Ising model on the strained honeycomb lattice, with J₁, J₂, J₃ and h

The infinite strained honeycomb lattice has sites (0,0), (0,2), repeated with periods (1,3) and (−1,3), with metric R² = 4x² + y². Each site has a spin σ = ±1, and H = Σ J σᵢσⱼ − Σ h σᵢ, counting each pair once, with couplings labelled by symmetry class.

class | R² | example | pairs per site
1 | 4 | (0,0) to (0,2) | 1/2
2 | 5 | (1,−1) to (0,0) | 1
3 | 13 | (0,0) to (1,3) | 2

Bound the ground-state energy per site, E₀, for (J₁, J₂, J₃, h) = (4, 2, 1, 4), (−3, −1, 1, 1) and (−5, 1, −1, 1).

With spatial averages M = ⟨σ⟩ and C = ⟨σᵢσⱼ⟩, the energy per site is E = (1/2)J₁C₁ + J₂C₂ + 2J₃C₃ − hM. An inequality that holds in every state of a small cluster can be averaged over all the cluster's symmetry images. That makes it a linear constraint on these moments in any configuration, periodic or not. Below, a, b, c, … are the values on a cluster's sites, in order, and brackets give the classes of their pairs. Each step adds a constraint that the last optimum violates, and minimizes E again. The steps were picked from a wider search, with the final certificate known.

For (4, 2, 1, 4), E = −4M + 2C₁ + 2C₂ + 2C₃. Term by term, E ≥ −10 at the moments (M, C₁, C₂, C₃) = (1, −1, −1, −1).
On the pair a (0,0), b (1,3) [in class 3], L₁ = ⟨(1−a)(1−b)⟩ = 1 − 2M + C₃ ≥ 0. It was −2 at the last optimum; now linear programming gives E ≥ −6 at (1, −1, −1, 1).
On (1,−1), (0,0) [in class 2], L₂ = ⟨(1−a)(1−b)⟩ = 1 − 2M + C₂ ≥ 0. It was −2, but (0, −1, −1, −1) still reaches −6.
On the triangle a (1,−1), b (0,0), c (0,2) [bc in class 1; ab in 2; ac in 3], ⟨(a+b+c)²⟩ = 3 + 2C₁ + 2C₂ + 2C₃ ≥ 1, as the sum is odd, so L₃ = 1 + C₁ + C₂ + C₃ ≥ 0. It was −2; now E ≥ −4 at (1/2, −1, 0, 0).
On (0,0), (0,2) [in class 1], L₄ = ⟨(1−a)(1−b)⟩ = 1 − 2M + C₁ ≥ 0. It was −1; now E ≥ −10/3 at (1/3, −1/3, −1/3, −1/3).
The certificate is E + 10/3 = (2/3)L₁ + (2/3)L₂ + (4/3)L₃ + (2/3)L₄, in which no term is negative. From above, a search of periodic cells suggests σ = −1 only where y ≡ 0, 5 mod 9 (6-site cell). Per cell 2 of 3, 4 of 6 and 8 of 12 pairs are antiparallel, which matches the optimum, so E₀ = −10/3.
Relative to the ordering energy (a uniformly random configuration’s energy minus this one’s), 10/3, the gap went 200%, 80%, 80%, 20%, 0, and dropping one constraint reopens it to 20% (L₁), 20% (L₂), 80% (L₃) or 20% (L₄). For general couplings the multipliers are (8J₃ + h − J₁ − 2J₂)/6 on L₁, (4J₂ + h − J₁ − 4J₃)/6 on L₂, (J₁ + 2J₂ + 4J₃ − h)/6 on L₃ and (2J₁ − 2J₂ − 4J₃ + h)/6 on L₄. Varying J₃ alone, the proof holds for 1/2 ≤ J₃ ≤ 2. Below 1/2 the structure is beaten by σ = −1 only where y ≡ 0 mod 3 (2-site cell), with moments (0, −1, −1, 1). Above 2 it is beaten by σ = −1 only where x ≡ 0 mod 2 (4-site cell), with moments (0, 1, −1, −1).

For (−3, −1, 1, 1), E = −M − (3/2)C₁ − C₂ + 2C₃. With L₁ to L₄, E ≥ −9/2 at (0, 1, 1, −1).
On the sites of L₃, (a−b+c)² ≥ 1 gives L₅ = 1 − C₁ − C₂ + C₃ ≥ 0. It was −2; now E ≥ −5/2 at (0, 1, −1, −1).
The certificate is E + 5/2 = (1/2)L₁ + L₅ + (1/2)(1 − C₁) + (1/2)(1 + C₃). Take σ = −1 only where x ≡ 0 mod 2 (4-site cell). Per cell 0 of 2, 4 of 4 and 8 of 8 pairs are antiparallel, which matches the optimum, so E₀ = −5/2.
Relative to the ordering energy, 5/2, the gap went 80%, 0, and dropping one constraint reopens it to 80% (L₅). Dropping just L₁ costs nothing. For general couplings the multipliers are h/2 on L₁, −J₂ on L₅, (2J₂ − J₁)/2 on (1 − C₁) and (2J₂ + 4J₃ − h)/2 on (1 + C₃). Varying J₃ alone, the proof holds for J₃ ≥ 3/4. Below 3/4 the structure is beaten by σ = +1 everywhere, with moments (1, 1, 1, 1).

For (−5, 1, −1, 1), E = −M − (5/2)C₁ + C₂ − 2C₃. With L₁ to L₅, E ≥ −11/2 at (0, 1, −1, 1).
On the sites of L₃, (a+b−c)² ≥ 1 gives L₆ = 1 − C₁ + C₂ − C₃ ≥ 0. It was −2; now E ≥ −9/2 at (1, 1, 1, 1).
The certificate is E + 9/2 = (1/2)L₂ + (1/2)L₆ + 2(1 − C₁) + (3/2)(1 − C₃). Take σ = +1 everywhere. Per cell 0 of 1, 0 of 2 and 0 of 4 pairs are antiparallel, which matches the optimum, so E₀ = −9/2.
Relative to the ordering energy, 9/2, the gap went 22%, 0, and dropping one constraint reopens it to 22% (L₆). Dropping just L₂ costs nothing. As C₂ = 1 + L₆ − (1 − C₁) − (1 − C₃), and C₂ ≤ 1 always, any configuration within ε of E₀ has 1 − (2/3)ε ≤ C₂ ≤ 1.

The searches whose results were kept took 0.4 s.